A moment hierarchy for spins 1/2 on a ring of 6 linked tetrahedra

All 24 sites have spin s = 1/2. H = Σ J Sᵢ·Sⱼ over 42 bonds:
J = 1 on the path 1–2–…–24, 1–3, 1–4, 1–24, 2–4, 5–7, 5–8, 6–8, 9–11, 9–12, 10–12, 13–15, 13–16, 14–16, 17–19, 17–20, 18–20, 21–23, 21–24, 22–24
It has 1.7×10⁷ states and 768 site symmetries. Enclose its ground-state energy E₀.

Bounds are rounded outwards (lower ones down, upper ones up). Gaps and percentages come from the printed bounds.

Luttinger–Tisza. As a matrix, J + diag(μ) ⪰ 0 for μ = 2 on {1,4,5,8,9,12,13,16,17,20,21,24} and 1 on {2,3,6,7,10,11,14,15,18,19,22,23}. Then H + ½Σ μSᵢ² is a sum of squares, and E₀ ≥ −½Σ μ s(s+1) = −½(12×2×0.75 + 12×1×0.75) ≥ −13.5000. With s² instead, unentangled states have ⟨H⟩ ≥ −4.5000.

Or split H into solvable pieces and their symmetry images, and add up the minima. S(A) sums the spins on the sites A:
  0.5 S(1,2,3,4)² ≥ 0 [6 images]
  S₁·S₂₄ ≥ −(1/2)×(1/2 + 1) = −0.75; likewise S₄·S₅, S₈·S₉, S₁₂·S₁₃, S₁₆·S₁₇ and S₂₀·S₂₁
Subtract the squares' s(s+1) terms, 12×0.75 = 9. So E₀ ≥ −6×0.75 − 9 = −13.5.

Singlets on 1–4, 2–3, 5–8, 6–7, 9–12, 10–11, 13–16, 14–15, 17–20, 18–19, 21–23, 22–24 give E₀ ≤ −12×0.75 = −9.

Matrix-product states of spin 0 keeping 10, 30 and 50 multiplets (1 s) certify E₀ ≤ −9.7617, −9.7633 and −9.7633. From below, minimize ⟨H⟩ over moments that obey ⟨O†O⟩ ≥ 0 for O in a growing span of operators, and two commutator conditions that any ground state meets. Quadratics are Sᵢ·Sⱼ, Sᵢ×Sⱼ and the symmetric traceless tensors SᵢᵃSⱼᵇ. Gaps are relative to the best trial energy, −9.7633:
  the identity and the 24 spins, which is Luttinger–Tisza with the best μ (19 moments, <0.1 s): E₀ ≥ −13.5000, gap 38%
  + quadratics on the 42 bonds (127 moments, 0.1 s): E₀ ≥ −9.9699, gap 2.1%
  + quadratics on 78 pairs within distance 2 (319 moments, 0.4 s): E₀ ≥ −9.9626, gap 2.0%
  + quadratics on all 276 pairs (993 moments, 5 s): E₀ ≥ −9.9286, gap 1.7%
  + ⟨[H, Sᵢ·Sⱼ×Sₖ]⟩ = 0 (993 moments, 3 s): E₀ ≥ −9.9166, gap 1.6%
  + ⟨[O†, [H, O]]⟩ ≥ 0 (993 moments, 9 s): E₀ ≥ −9.8926, gap 1.3%
  + Sᵢ(Sⱼ·Sₖ) and Sᵢ·Sⱼ×Sₖ on connected sites (1589 moments, 14 s): E₀ ≥ −9.8876, gap 1.3%
So −0.41199 ≤ E₀/24 ≤ −0.40680. Entanglement gains at least −4.5 + 9.7633 = 5.2633, and the enclosure's width, 0.1243, is 2.4% of that.

The quadratics gain 3.5714 in reaching −9.9286. That bound falls to −9.9406 (under 1% of the gain lost) without Sᵢ·Sⱼ, falls to −9.9427 (under 1% of the gain lost) without Sᵢ×Sⱼ and falls to −9.9350 (under 1% of the gain lost) without the tensors.

Uncertified mean ⟨Sᵢ·Sⱼ⟩ in the last relaxation (trial state in brackets), for 144 of the 276 pairs:
  distance 1: 0.000 (−0.149) on 24 pairs like 1–2, −0.449 (−0.304) on 6 pairs like 1–4, −0.449 (−0.311) on 6 pairs like 1–24, −0.750 (−0.417) on 6 pairs like 2–3
  distance 2: 0.188 (0.097) on 12 pairs like 1–5, 0.000 (0.046) on 24 pairs like 1–22
  distance 3: 0.000 (−0.013) on 24 pairs like 1–6
  distance 4: 0.121 (0.045) on 12 pairs like 1–9
  distance 5: 0.000 (−0.006) on 24 pairs like 1–10
  distance 6: 0.107 (0.034) on 6 pairs like 1–13
The pieces' gap of 38% arises as the trial state's unrounded correlations give 0.5 S(1,2,3,4)² ≈ 0.18 against 0 and S₁·S₂₄ ≈ −0.31 against −0.75.

With ⟨H⟩ at most the trial energy, quadratics and commutators certify that in any ground state ⟨Sᵢ·Sⱼ⟩, averaged over the 24 pairs like 1–2, is in [−0.424, 0.001], which leaves its sign open. Likewise S(S+1) ≤ 1.6, so the total spin is 0.